Contact forces on a line: energy bounds for AAABBB with masses 1 : 2

Particles on a continuous line, at zero total momentum, have H = Σpᵢ²/2mᵢ − Σgᵢⱼ δ(xᵢ − xⱼ), with ħ = 1, masses m_A = 1 and m_B = 2, and couplings g_AA = 0, g_AB = 3 and g_BB = −1. Like particles are bosons. Bound the bottom E of the spectrum of AAABBB, and test its stability.

Bounds given as decimals are rounded outwards (lower ones down, upper ones up), and decimal values of ε down. Percentages come from the printed numbers.

Pairs. If the kinetic energy is shared out as Σaᵢⱼpᵢⱼ², with pᵢⱼ conjugate to xᵢ − xⱼ, each attractive pair contributes at least −g²/4a. With μ the reduced mass, the naive a = 1/(10μ) drops the pairs' overall motion, and Hall and Post's a = (mᵢ + mⱼ)/(2μΣm) does not. Their optimized version also mixes spectators' momenta into each pᵢⱼ (particles are numbered alphabetically). Percentages are gaps to the best upper bound, relative to its size.
The attractive pairs AB get a = 3/20 and E ≥ 9 × (−15) = −135 (292%), or a = 1/4 and E ≥ 9 × (−9) = −81 (135%). With p₁₄ = (p₁ − p₄)/2 − (6/41)(p₂ + p₃) − (7/164)(p₅ + p₆), the shares can be a = 0.39786, rounded down, and E ≥ −50.90 (48%).

Orderings. Cut space into the orderings of the particles, and split each contact's g into shares y and y′ for the two orderings that meet there. In one ordering, give the particles numbers u that step up by y from left to right. Completing the squares |∂ᵢΨ + 2mᵢuᵢΨ|², with Σmu shifted to 0, absorbs those shares and leaves the energy ε = −2[Σmu² − (Σmu)²/Σm], so E ≥ min ε. One choice is y = g/2. Another is Barta's, 2mᵢuᵢ = −∂ᵢ ln ψ for ψ = exp(−Σκᵢⱼ|xᵢ − xⱼ|) with κ = μg, and then ε is ψ's local energy. Mirror images are counted together.
Here κ = 0 (AA), 2 (AB) and −1 (BB).
ordering | ε for y = g/2 | 2mu from ψ | its ε
AAABBB | −6 | −6, −6, −6, 8, 6, 4 | −83
AABABB | −490/9 | −6, −6, 4, −2, 6, 4 | −55
AABBAB | −325/9 | −6, −6, 4, 2, 2, 4 | −47
AABBBA | −70/9 | −6, −6, 4, 2, 0, 6 | −59
ABAABB | −358/9 | −6, 0, −2, −2, 6, 4 | −35
ABABAB | −117 | −6, 0, −2, 2, 2, 4 | −27
ABABBA | −52 | −6, 0, −2, 2, 0, 6 | −39
ABBAAB | −30 | −6, 0, −2, 2, 2, 4 | −27
BAAABB | −190/9 | −4, −2, −2, −2, 6, 4 | −23
BAABAB | −85 | −4, −2, −2, 2, 2, 4 | −15
Halving is limited by ABABAB, where u = (0, 3/2, 3, 9/2, 6, 15/2) and E ≥ −2[405/2 − 36²/9] = −117 (240%). Barta's choice is limited by AAABBB, and gives E ≥ −83 (141%).

Best shares. Maximizing min ε, with y + y′ ≥ g at each contact, is a convex problem, whose solution is rounded here. The last column compares its multipliers with the orderings' probabilities in the best one-term trial state, each rounded so that they add up to 1.
ordering | y | ε | probability
AAABBB | 0, 0, 3.42, −0.5, −0.5 | −36.11 | 0.071 / 0.037
AABABB | 0, 2.52, −0.42, 1.79, −0.5 | −36.08 | 0.090 / 0.063
AABBAB | 0, 2.87, −0.5, 1.21, 0.35 | −36.06 | 0.107 / 0.092
AABBBA | 0, 3.09, −0.5, −0.5, 2.65 | −36.04 | 0.128 / 0.097
ABAABB | 1.76, 0.48, 0, 2.15, −0.5 | −36.04 | 0.093 / 0.092
ABABAB | 1.99, 0.13, 1.1, 0.85, 0.52 | −35.90 | 0.112 / 0.133
ABABBA | 2.15, −0.09, 1.5, −0.5, 2.48 | −36.07 | 0.142 / 0.140
ABBAAB | 2.29, −0.5, 1.9, 0, 0.85 | −36.01 | 0.109 / 0.133
BAAABB | 1.24, 0, 0, 2.43, −0.5 | −36.02 | 0.066 / 0.087
BAABAB | 1.01, 0, 1.5, 0.57, 0.71 | −36.09 | 0.082 / 0.126
So E ≥ −36.11, and with six decimals in y, E ≥ −36.04 (4.7%, 0.1 s).

Upper bounds. The state exp(−Σ c × gap between neighbours) is continuous if each rate c depends only on the two groups that the gap separates, and an ordering then has weight Π1/c, as does its mirror image.
Barta's ψ has c = 6 (A|AABBB), 4 (B|AAABB), 12 (AA|ABBB), 6 (AB|AABB), 10 (BB|AAAB), 18 (AAA|BBB) and 8 (AAB|ABB), and the weighted mean of its ε gives E ≤ −31. Rates (5.5, 5.8, 11, 7.6, 11, 16, 9.4) give −34.02, and a sum of six such terms gives −34.41 (11 s).

Result. The same method bounds the fragments, whose energies are the break-up thresholds. For the whole cluster, −36.04 ≤ E ≤ −34.41. The thresholds obey E(AAABB) ≥ −22.38, E(AABBB) ≥ −21.19, E(AABB) + E(AB) ≥ −16.73 and E(ABB) + E(AAB) ≥ −12.31, and the rest are no lower than the last, so AAABBB is stable by at least 12.